Two unequal rooms joined by two doors

The hard box 0 < x < 7, 0 < y < 9 has a thin hard wall at x = 4, open for 0 < y < 2 and 6 < y < 9. Bound the lowest levels of the continuum −∇².

Bounds, including those on the lowest level's shift, are rounded outwards (lower ones down, upper ones up). Gaps, percentages and the shift come from the printed numbers.

Without the wall, the first levels are 130π²/3969 = 0.3233 and 277π²/3969 = 0.6888. With the doors shut, the first is 97π²/1296 = 0.738697. At energy E, the mode sin qy with q = mπ/9 has κ = √(q² − E), and with unit value at the wall and zero at both ends, its slope drops there by D = κ(coth 4κ + coth 3κ).

Weinstein's method lowers the levels by relaxing ψ = 0 on the wall to the single condition ∫gψ dy = 0. Take g = 1 on (2, 2.25), 1 on (2.25, 5.75) and 6 on (5.75, 6), so that G = ∫g sin qy dy = [cos(2q) + 5 cos(23q/4) − 6 cos(6q)]/q. At E = 0.664:

m | κ | D | G | G²/D ≤
1 | 0.73631i | −4.248 | 4.7354 | −5.278
2 | 0.420252i | 0.08813 | −0.0577 | 0.038
3 | 0.6577 | 1.348 | −1.595 | 1.888
4 | 1.1338 | 2.270 | 0.854 | 0.322
5 | 1.5434 | 3.087 | −1.166 | 0.441
6 | 1.9294 | 3.859 | −1.036 | 0.279
7 | 2.3036 | 4.607 | 1.477 | 0.474
8 | 2.671 | 5.342 | −0.334 | 0.021
9 | 3.034 | 6.068 | −0.466 | 0.036
10 | 3.394 | 6.788 | 1.569 | 0.363

The later terms add at most 1.383, for a total of at most −0.033. A negative total means that the constraint removes the one level below E, so λ₁ ≥ 0.664. From above, let ψ solve −∇²ψ = Eψ in each room. Across the doors it is piecewise linear, with 0 at the ends and 1 at 1, 2 at 1.5, 5 at 6.5 and 6 at 7.5. Its transform is F = [−sin(q) + 6 sin(3q/2) − 4 sin(2q) − 10 sin(6q) + 9 sin(13q/2) + 5 sin(15q/2)]/q². At E = 0.686:

m | κ | D | F | F²D ≤
1 | 0.7511i | −6.051 | 6.738 | −274.7
2 | 0.44566i | 0.01030 | −8.041 | 0.7
3 | 0.6408 | 1.317 | 10.186 | 136.7
4 | 1.124 | 2.251 | −3.626 | 29.6
5 | 1.5363 | 3.073 | 1.998 | 12.3
6 | 1.9237 | 3.847 | 2.369 | 21.6
7 | 2.299 | 4.598 | −2.081 | 20.0
8 | 2.667 | 5.334 | 0.543 | 1.6
9 | 3.0304 | 6.061 | −0.203 | 0.3
10 | 3.391 | 6.782 | −1.440 | 14.1

The later terms add at most 32.4, for a total of at most −5.4. This has the sign of ∫|∇ψ|² − Eψ², so λ₁ ≤ 0.686. With several functions of each kind the sums become matrices, whose negative eigenvalues count the levels. The first row below starts afresh, with a constant g on each piece of wall and a single hat function in each door, and later rows subdivide these, most finely near the wall's tips.

functions g, ψ | λ₁ | λ₂ | λ₃ | λ₄ | λ₁'s gap/shift | time
1, 2 | 0.613 to 0.701 | 0.761 to 0.973 | 1.079 to 1.150 | 1.29 to 1.41 | 144% | 0.1 s
6, 6 | 0.6746 to 0.6814 | 0.925 to 0.940 | 1.124 to 1.133 | 1.382 to 1.391 | 11% | 0.1 s
12, 13 | 0.6768 to 0.6785 | 0.9310 to 0.9342 | 1.127 to 1.130 | 1.385 to 1.387 | 2.8% | 0.2 s
22, 28 | 0.67745 to 0.67761 | 0.9322 to 0.9327 | 1.127 to 1.129 | 1.385 to 1.386 | 0.26% | 0.4 s

The shift of λ₁ from the shut room is 0.06108 to 0.06125, and the table divides by the first. That is 15% of what removing the wall would give, with 56% of it open.